Partition function of an Ising spin glass on a 2×5 patch of the triangular lattice

Spins σ = ±1 on sites a to j have H = −ΣJσσ′ over 17 bonds.
J = 1: ab, af, bc, bg, bh, cd, ch, ci, di, fg
J = −1: ag, de, dj, ej, gh, hi, ij
Bound ln Z at kT = 1.

Bounds are rounded outwards (lower ones down, upper ones up), and the gaps between them come from the printed numbers.

As a trial state, keep only the tree ab, bc, cd, ch, di, ej, fg, gh, ij. Correlations multiply along it, with t = tanh(1) = 0.7616, so the other bonds' J⟨σσ⟩ are: af via bchg, −t⁵; ag via bch, t⁴; bg via ch, −t³; bh via c, t²; ci via d, t²; de via ij, −t³; dj via i, t²; hi via cd, −t³. Gibbs–Bogoliubov adds (3t² − 3t³ + t⁴ − t⁵)/T to 10 ln 2 + 9 ln cosh(1), so ln Z ≥ 11.330. Retuning the tree's correlations gives 11.723, with ej moving most, to −0.06.

If a random tree contains each bond with probability ρ, then H is the mean of tree models with couplings J/ρ, and convexity bounds ln Z from above. With the two trees
ab, ag, bc, cd, ej, fg, gh, hi, ij
af, ag, bg, bh, ch, ci, de, di, dj
equally likely, ln Z ≤ 10 ln 2 + 8 ln cosh(2) + ln cosh(1) ≤ 17.966. Over all 2,584 spanning trees, ρ is the effective resistance: 17/38 on ch; about 0.45 on bh, ci, bg, di; 305/646 on ag, dj; about 0.55 on bc, hi; 179/323 on cd, gh; about 0.56 on ab, ij; about 0.62 on af, de, ej, fg. The unrounded values give 17.919.

Any n sites can hold Σρ ≤ n − 1, and within that limit the best ρ evens out |J|/ρ. The densest part is the whole graph, with Σ|J| = 17 for nine tree bonds. So ln Z ≤ 10 ln 2 + 9 ln cosh(17/9) ≤ 17.897, whatever the signs.

Splitting Z by the relative signs of some spins merges them into one, which feels the sum of their fields. Each line bounds one branch's ln Z with its own best ρ, after any constant ΣJσσ′/T among the merged spins.
b = g: field c + f; 1 + 9 ln 2 + 5 ln cosh(9/5) + 3 ln cosh(1) ≤ 14.209
b = −g: field 2a + c − f + 2h; −1 + 9 ln 2 + 8 ln cosh(2) ≤ 15.839
b = g = i: field 2c + d + f − h − j; 1 + 8 ln 2 + 5 ln cosh(2) + 2 ln cosh(1) ≤ 14.038
b = g = −i: field −d + f + h + j; 1 + 8 ln 2 + 3 ln cosh(5/3) + 2 ln cosh(3/2) + 2 ln cosh(1) ≤ 12.150
b = −g = i: field 2a + 2c + d − f + h − j; −1 + 8 ln 2 + 7 ln cosh(2) ≤ 13.821
b = −g = −i: field 2a − d − f + 3h + j; −1 + 8 ln 2 + ln cosh(3) + 2 ln cosh(2) + 4 ln cosh(7/4) ≤ 13.851
b = g = i = e: field 2c + f − h − 2j; 1 + 7 ln 2 + 4 ln cosh(2) + 2 ln cosh(1) ≤ 12.0197
b = g = i = −e: field 2c + 2d + f − h; 1 + 7 ln 2 + 2 ln cosh(5/2) + ln cosh(2) + 3 ln cosh(1) ≤ 12.1056
b = g = −i = e: field −2d + f + h; 1 + 7 ln 2 + ln cosh(2) + 2 ln cosh(3/2) + 3 ln cosh(1) ≤ 10.1893
b = g = −i = −e: field f + h + 2j; 1 + 7 ln 2 + ln cosh(2) + 3 ln cosh(4/3) + 2 ln cosh(1) ≤ 10.1667
b = −g = i = e: field 2a + 2c − f + h − 2j; −1 + 7 ln 2 + 6 ln cosh(2) ≤ 11.8021
b = −g = i = −e: field 2a + 2c + 2d − f + h; −1 + 7 ln 2 + 2 ln cosh(5/2) + 3 ln cosh(2) + ln cosh(1) ≤ 11.8880
b = −g = −i = e: field 2a − 2d − f + 3h; −1 + 7 ln 2 + ln cosh(3) + 4 ln cosh(2) + ln cosh(1) ≤ 11.8952
b = −g = −i = −e: field 2a − f + 3h + 2j; −1 + 7 ln 2 + ln cosh(3) + 3 ln cosh(2) + 2 ln cosh(3/2) ≤ 11.8473
The table sums Z over these branches and those of further splits, giving each its own retuned tree for the lower bound. The spins are picked greedily for the upper bound, in an untimed search. Gaps are relative to ln Z − 10 ln 2, which by enumeration is 5.354.
spins merged | ln Z ≥ | ln Z ≤ | gap | time
bg | 12.126 | 16.018 | 73% | 0.08 s
bgi | 12.141 | 15.063 | 55% | 0.1 s
bgie | 12.211 | 13.780 | 29% | 0.3 s
bgiea | 12.234 | 13.231 | 19% | 0.4 s
bgieac | 12.280 | 12.476 | 3.7% | 0.3 s
bgieacd | 12.285 | 12.286 | 0.019% | 0.08 s

Of eight rings of 3 bonds, abg, afg, bgh, chi and dej are frustrated; of seven rings of 4 bonds, bchg, bcih, cdih and deji are frustrated. Enumeration gives the levels −9 (×16), −7 (×62), −5 (×104), −3 (×138), … and ln Z = 12.285. Bethe's choice ρ = 1 gives 14.306, which the bounds already show to be too high. At other temperatures, without branching, ln Z is bounded as follows.
T | tree ≥ | exact | reweighted ≤
4 | 7.25 | 7.42 | 7.90
2 | 8.30 | 8.68 | 10.47
1/2 | 20.21 | 20.84 | 34.70
1/4 | 38.08 | 38.77 | 68.70